The 2sσ level of He⁺ beside an antiproton at R = 5 bohr

An electron in ℝ³ has H = −½Δ − 2/r_A + 1/r_B in atomic units, with A and B fixed 5 apart. In ξ = (r_A+r_B)/5 and η = (r_B−r_A)/5, 2sσ has axial angular momentum m = 0, one node in ξ and no node in η. We enclose the 2sσ eigenvalue E.

Bounds are rounded outwards (lower ones down, upper ones up). Gaps and percentages come from the printed numbers, unless stated otherwise.

At R = 0 the level is the 2s state of charge 1, at −1/8. At large R, 2sσ becomes A's n = 2 parabolic state with n₁ = 1, n₂ = 0, at −1/2. The multipole series −1/2 + 1/R − 3/(2R²) + 3/(2R³) estimates −0.3480, without proof.

With E = −(2/25)p², 2r_Ar_B(H−E) splits into
X = −∂(ξ²−1)∂ + p²(ξ²−1) − 5ξ on ξ > 1 and Y = −∂(1−η²)∂ + p²(1−η²) − 15η on |η| < 1.
Let α be X's second eigenvalue, and β Y's lowest. Both grow with p, and they cancel at the p of 2sσ. So any p and λ with α ≥ λ ≥ −β prove E ≥ −(2/25)p², and the reverse inequalities prove the reverse.

For a lower bound take p = 2.11 and λ = 8.85, and put ν = 5/2p = 250/211 and x = 4.22(ξ−1). Expand in Laguerre functions, f = e^(−x/2) Σ cₖLₖ(x). X is the diagonal 8.44(k+1/2) − ν(ν−1) − 5, plus D†D with D = x d/dx + x/2 − 39/211. D†D is a sum of squares that link neighbouring k. Dropping the squares that reach k ≥ 3 can only lower X − 8.85. It leaves a diagonal tail ≥ 15.4 and this form, exact in the proof and rounded here:
−9.849c₀² − 1.409c₁² + 7.031c₂² + (0.1848c₀ + c₁)² + (−0.8152c₁ + 2c₂)².
Gaussian elimination, here and below on the exact form, gives the pivots −9.81 (c₀), 0.259 (c₁), 0.768 (c₂). Each negative one counts an eigenvalue under λ, and with one negative pivot, α ≥ 8.85.

On series Σ (2l+1)uₗPₗ(η) of Legendre polynomials, Y + 8.85 has the form Σ [(2l+1)(l²+l−6.15)uₗ² + 15(l+1)(uₗ−uₗ₊₁)² + 4.4521(l+1)(l+2)(uₗ−uₗ₊₂)²/(2l+3)]. Dropping the squares that reach l ≥ 6 leaves a tail ≥ 35.85 and this symmetric 6×6 band matrix:
l | diagonal | to l+1 | to l+2 | pivot
0 | 11.82 | −15 | −2.968 | 11.8
1 | 37.89 | −30 | −5.343 | 18.9
2 | 84.85 | −45 | −7.632 | 23.6
3 | 161.2 | −60 | −9.894 | 33.6
4 | 267.3 | −75 | – | 85.7
5 | 347.2 | – | – | 233
With no negative pivot, β ≥ −8.85 and E ≥ −(2/25)(2.11)² ≥ −0.3562.

For an upper bound keep every square, but set the coefficients with k ≥ 3 or l ≥ 6 to zero, which can only raise α and β. At p = 2.09, λ = 8.8 and ν = 250/209, X − 8.8 gives
−9.855c₀² − 1.495c₁² + 6.865c₂² + (0.1962c₀ + c₁)² + (−0.8038c₁ + 2c₂)² + (−1.804c₂)²,
with pivots −9.82 (c₀), 0.155 (c₁), −2.51 (c₂), so α < 8.8. Y + 8.8 gives Σ [(2l+1)(l²+l−6.2)uₗ² + 15(l+1)(uₗ−uₗ₊₁)² + 4.3681(l+1)(l+2)(uₗ−uₗ₊₂)²/(2l+3)], which is about −226 at (u₀, u₁, u₂, u₃, u₄, u₅) = (100, 71, 37, 14, 4, 1). So β < −8.8 and E < −0.3494.

Keeping N Laguerre and L Legendre terms, and tuning p, gives these bounds on E. The spreads are the distances between the two bounds on α, and on β, at the true p.
N | L | α spread | β spread | lower | upper | gap/(−E) | time
0 | 0 | – | – | −0.873 | none | – | 5 ms
3 | 2 | 0.05 | 8 | −0.614 | −0.242 | 106% | 10 ms
3 | 4 | 0.05 | 0.9 | −0.389 | −0.345 | 13% | 7 ms
3 | 6 | 0.05 | 0.01 | −0.3535 | −0.3508 | 0.77% | 7 ms
4 | 8 | 0.004 | 3×10⁻⁵ | −0.35153 | −0.35135 | 0.051% | 8 ms
5 | 8 | 0.0004 | 3×10⁻⁵ | −0.351415 | −0.351397 | 0.0051% | 7 ms
6 | 8 | 5×10⁻⁵ | 3×10⁻⁵ | −0.3514044 | −0.3514011 | 0.00094% | 7 ms
8 | 10 | 9×10⁻⁷ | 3×10⁻⁸ | −0.351401780 | −0.351401743 | 1.1×10⁻⁵% | 7 ms
10 | 10 | 2×10⁻⁸ | 3×10⁻⁸ | −0.3514017562 | −0.3514017541 | 6.0×10⁻⁷% | 8 ms
The first row, with no squares, solves 6p + 2.5/p − 6.25/p² = 20. With long cuts but one whole group of squares omitted, the bound is −0.490 without 15(1−η) (39% too low), −0.417 without D†D (19% too low) and −0.410 without p²(1−η²) (17% too low). The estimate −0.3480 was 0.97% too high.

Uncertified, the eigenfunctions of X and Y for 2sσ have ⟨ξ⟩ = 1.595, ⟨ξ²⟩ = 2.785, ⟨η⟩ = 0.846 and ⟨η²⟩ = 0.738. So ⟨1/r_A⟩ = (2/5)(1.595 + 0.846)/(2.785 − 0.738) = 0.477, ⟨1/r_B⟩ = (2/5)(1.595 − 0.846)/(2.785 − 0.738) = 0.146. Their unrounded values give ⟨−½Δ⟩ = 0.457 and, by the virial theorem, dE/dR = −0.021.

Changing B's charge at R = 5, cuts that reach a gap of 0.01% before rounding give:
Z_B | p | N | L | E
0 | 2.5 | 2 | 7 | [−0.50003, −0.49999]
−0.25 | 2.4 | 4 | 7 | [−0.46247, −0.46243]
−0.5 | 2.3 | 4 | 8 | [−0.42516, −0.42514]
−0.75 | 2.2 | 5 | 7 | [−0.38817, −0.38812]
−1 | 2.1 | 5 | 8 | [−0.35142, −0.35139]
−1.25 | 2.0 | 6 | 8 | [−0.31497, −0.31495]
−1.5 | 1.9 | 6 | 8 | [−0.27883, −0.27880]